Is there a gap in a qubit chain with the moves 0010 ↔ 0110 and 0101 ↔ 1100?

Each site of an infinite chain has the states |0⟩, |1⟩, and H = Σhᵢ, where hᵢ acts on 4 consecutive sites as P₁ + P₂ + P₃, with orthogonal projectors on
P₁: 2|0010⟩ + 3|0110⟩
P₂: 2|0101⟩ − |1100⟩
P₃: the span of |1000⟩, |1010⟩
Bound Δ, the infimum of the positive spectrum over all finite defects and domain walls between zero-energy states.

All bounds are rounded outwards (lower ones down, upper ones up). The percentage width comes from the printed bounds.

Up to period 3, the repeating patterns on which no term acts are 0 and 1.

Upper bounds. H maps a finite defect in such patterns only to other shapes and positions of it, and any positive level among these is at least Δ. A search of hundreds of defects for low levels gave these examples:
- …111 000… and …111 0101 000… form a closed class, which stays in place. On it 5H = [[6,−2], [−2,19]]. Here the lowest level is (25 − √185)/10 ≤ 1.140.
- …111 00 111… and …111 010 111… form a closed class, which stays in place. On it 5H = [[1,−2], [−2,9]]. Here the lowest level is (5 − 2√5)/5 ≤ 0.1056.
- …000 10010 111… belongs to a closed class of 8 shapes, which stays in place. Here the lowest level is at most 0.0218092.

On 5 sites, h₁+h₂ splits the strings on which it acts into connected classes:
00010 00110 (and 2 more with this spectrum): [[4,6], [6,9]]/13, eigenvalues 0, 1
00100 00101 01100 01101: [[20,0,30,0], [0,72,−26,30], [30,−26,58,0], [0,30,0,45]]/65, characteristic polynomial x(x − 1)(13x² − 26x + 8), eigenvalues 0, (13 − √65)/13, 1, (13 + √65)/13
01000 (and 4 more with this spectrum): 1
01010 11000: [[9,−2], [−2,6]]/5, eigenvalues 1, 2
10101 11100: [[9,−2], [−2,1]]/5, characteristic polynomial 5x² − 10x + 1, eigenvalues (5 − 2√5)/5, (5 + 2√5)/5

On 7 sites, h₁+h₂+h₃+h₄ has these lowest classes:
0010001 0010101 0011100 0110001 0110101 0111100: [[85,0,0,30,0,0], [0,189,−26,−26,30,0], [0,−26,13,0,0,0], [30,−26,0,123,0,0], [0,30,0,0,162,−26], [0,0,0,0,−26,13]]/65, characteristic polynomial 1625x⁶ − 14625x⁵ + 48060x⁴ − 69990x³ + 42693x² − 8105x + 470, eigenvalues 0.122, 0.146, 1.03, 1.97, …
0010010 0010110 0110010 0110110: [[40,30,30,0], [30,117,−26,30], [30,−26,78,30], [0,30,30,90]]/65, characteristic polynomial (x − 1)(845x³ − 3380x² + 3380x − 72), eigenvalues 0.0218, 1, 1.78, 2.20
0101011 0111001 1100011: [[13,−2,−2], [−2,1,0], [−2,0,6]]/5, characteristic polynomial 25x³ − 100x² + 89x − 10, eigenvalues 0.131, 1.10, 2.76
1010010 1010110 1110010 1110110: [[85,30,0,0], [30,162,−26,0], [0,−26,33,30], [0,0,30,45]]/65, characteristic polynomial (x − 1)(65x³ − 260x² + 233x − 18), eigenvalues 0.0852, 1, 1.20, 2.72
1010111 1110011 (and 2 more with this spectrum): [[9,−2], [−2,1]]/5, characteristic polynomial 5x² − 10x + 1, eigenvalues (5 − 2√5)/5, (5 + 2√5)/5

Lower bounds. Let εₘ be the least nonzero level of m consecutive terms with open ends. Terms more than 3 apart commute, so their products are ≥ 0, and ‖h‖ ≤ 1. Squaring the block and adding its translates, as Knabe did, then gives Δ ≥ (mεₘ − 3²)/(m − 3), which no length below makes positive. More flexibly, a semidefinite program makes Σᵢⱼhᵢhⱼ/(m − |i − j|) − γΣhᵢ/m + Y⊗1 − 1⊗Y ≥ 0 on the block, where Y acts on the excited states of m − 1 terms, within each class of strings that they connect. Over all translates Y cancels and only distant products are missing, so H² ≥ γH and Δ ≥ γ.
m | largest matrix | εₘ ≥ | in the class of | unknowns in Y | γ | seconds
4 | 8 | 0.0217 | 0010010 | 66 | fails (≈ −0.17) | 0.07
5 | 10 | 0.0217 | 00010010 | 204 | fails (≈ −0.026) | 0.1
6 | 20 | 0.0217 | 000010010 | 586 | 0.02138 | 0.9
7 | 28 | 0.0217 | 0000010010 | 1659 | 0.0218091 | 3
8 | 56 | 0.0217 | 00000010010 | – | not run | 0.3
9 | 79 | 0.0217 | 000000010010 | – | not run | 0.5

What mattered at m = 7. Each version of that inequality is limited by a worst block state (uncertified), whose products at distance 0, 1, … add up to about the best γ, in units of its energy. With Y = 0 it has 8, 33, ≈0, 3, 36, ≈0, 20% of its energy on successive terms, whereas Y forces equal shares.
version | % of its energy in the leading parts of h | products by distance | γ
Y = 0 | P₂: 69, P₁: 31 | 1.000, −0.138, −0.786, −0.450, 0.001, 0.006, 0.002 | none
no products beyond distance 3 | P₂: 78, P₃: 14, P₁: 8 | 1.000, −0.172, −0.501, −0.387 | none
full | P₂: 51, P₁: 49 | 1.0000, −0.3701, −0.6124, 0.0024, 0.0019, ≈0, ≈0 | 0.0218091

So 0.0218091 ≤ Δ ≤ 0.0218092, a width of under 0.001% of the upper bound.